Building the Kantorovich potential of three electrons on 8 sites of a body-centred cubic lattice

A finite lattice model has three electrons, at most one per site. With coordinates in units of 1/√3, the sites are A (3,1,0), B (2,2,1), C (2,0,3), D (2,2,3), E (1,1,4), F (1,3,4), G (0,2,5), H (2,2,5). The Coulomb pair energy 120/r is rounded to w = 120, 104, 73, 63, 60, 52, 46, 42, 40, 35 at squared distances r² = 1, 4/3, 8/3, 11/3, 4, 16/3, 20/3, 8, 9, 35/3. The mean occupations are ρ = A 0.05, B 0.25, C 0.45, D 0.75, E 0.55, F 0.4, G 0.2, H 0.35. A plan is a mixture of configurations (lists of occupied sites) with these means, and V is the least mean repulsion of any plan. No quantum state with these occupations has less.

The pair energies are
    B  C   D   E   F   G   H
A 120 63  63  46  42  35  40
B     73 104  63  63  46  52
C        104 120  63  60  73
D            120 120  73 104
E                104 120 120
F                    120 120
G                        104

Given any potential u on the sites, call a configuration's repulsion minus its sum of u its net energy. If c is the lowest of the 56 net energies, averaging gives V ≥ c + Σ u_i ρ_i. Start from the Hartree potential Σ_{j≠i} w_ij ρ_j, rounded: u = A 169, B 204, C 228, D 241, E 270, F 259, G 245, H 261. The lowest is BGH, with c = 202 − 204 − 245 − 261 = −508, so V ≥ −508 + 735.25 = 227.25.

If every lowest configuration has at most k electrons in a set S, but ρ(S) > k, raising u on S by δ gains δ(ρ(S) − k), until a fuller configuration ties. Each step scans many sets for an S with a large gain. It lists the configurations that are lowest, then one that ties with them soonest and its present net energy.
1. S = D has ρ = 0.75 but gets none from BGH. ADG has 1 there, at 171 − 169 − 241 − 245 = −484, so δ = 24. Now u = (169, 204, 228, 265, 270, 259, 245, 261), c = −508, V ≥ 245.25.
2. S = DE has ρ = 1.3 but gets at most 1 from ADG, BGH. ADE has 2 there, at 229 − 169 − 265 − 270 = −475, so δ = 33. Now u = (169, 204, 228, 298, 303, 259, 245, 261), c = −541, V ≥ 255.15.
3. S = CDEFH has ρ = 2.5 but gets at most 2 from ADE, ADG. DEH has 3 there, at 344 − 298 − 303 − 261 = −518, so δ = 23. Now u = (169, 204, 251, 321, 326, 282, 245, 284), c = −587, V ≥ 266.65.
4. S = BC has ρ = 0.7 but gets none from ADE, DEH. BEF has 1 there, at 230 − 204 − 326 − 282 = −582, so δ = 5. Now u = (169, 209, 256, 321, 326, 282, 245, 284), c = −587, V ≥ 270.15.
5. S = ABCDFH has ρ = 2.25 but gets 2 from ADE, BEF, DEH. CDH has 3 there, at 281 − 256 − 321 − 284 = −580, so δ = 7. Now u = (176, 216, 263, 328, 326, 289, 245, 291), c = −601, V ≥ 271.9.
6. S = DFG has ρ = 1.35 but gets 1 from ADE, BEF, CDH, DEH. CDG has 2 there, at 237 − 263 − 328 − 245 = −599, so δ = 2. Now u = (176, 216, 263, 330, 326, 291, 247, 291), c = −603, V ≥ 272.6.

The lowest configurations can now be mixed into ρ, and such a plan attains the bound:
probability | configuration | repulsion | sum of u
0.25 | BEF | 63 + 63 + 104 = 230 | 833
0.25 | CDH | 104 + 73 + 104 = 281 | 884
0.2 | CDG | 104 + 60 + 73 = 237 | 840
0.15 | DEF | 120 + 120 + 104 = 344 | 947
0.1 | DEH | 120 + 104 + 120 = 344 | 947
0.05 | ADE | 63 + 46 + 120 = 229 | 832
Hence V = 0.25·230 + 0.25·281 + 0.2·237 + 0.15·344 + 0.1·344 + 0.05·229 = 272.6, which is 95.01 below the mean field, Σ_{i<j} w_ij ρ_i ρ_j ≈ 367.61. Relative to that 95.01, the gap was 48% initially, 29% after step 1, 6.3% after step 3 and 0.74% after step 5.

A state with this density exceeds V by its mean net energy above c. The next configurations are AEF (2 above), BEH (5 above), CDF (6 above), CEF (10 above), ADH (13 above) and DEG (13 above). So any state with this density, quantum or classical, whose repulsion is at most 272.8 has at least 90% of its probability on the six lowest ones.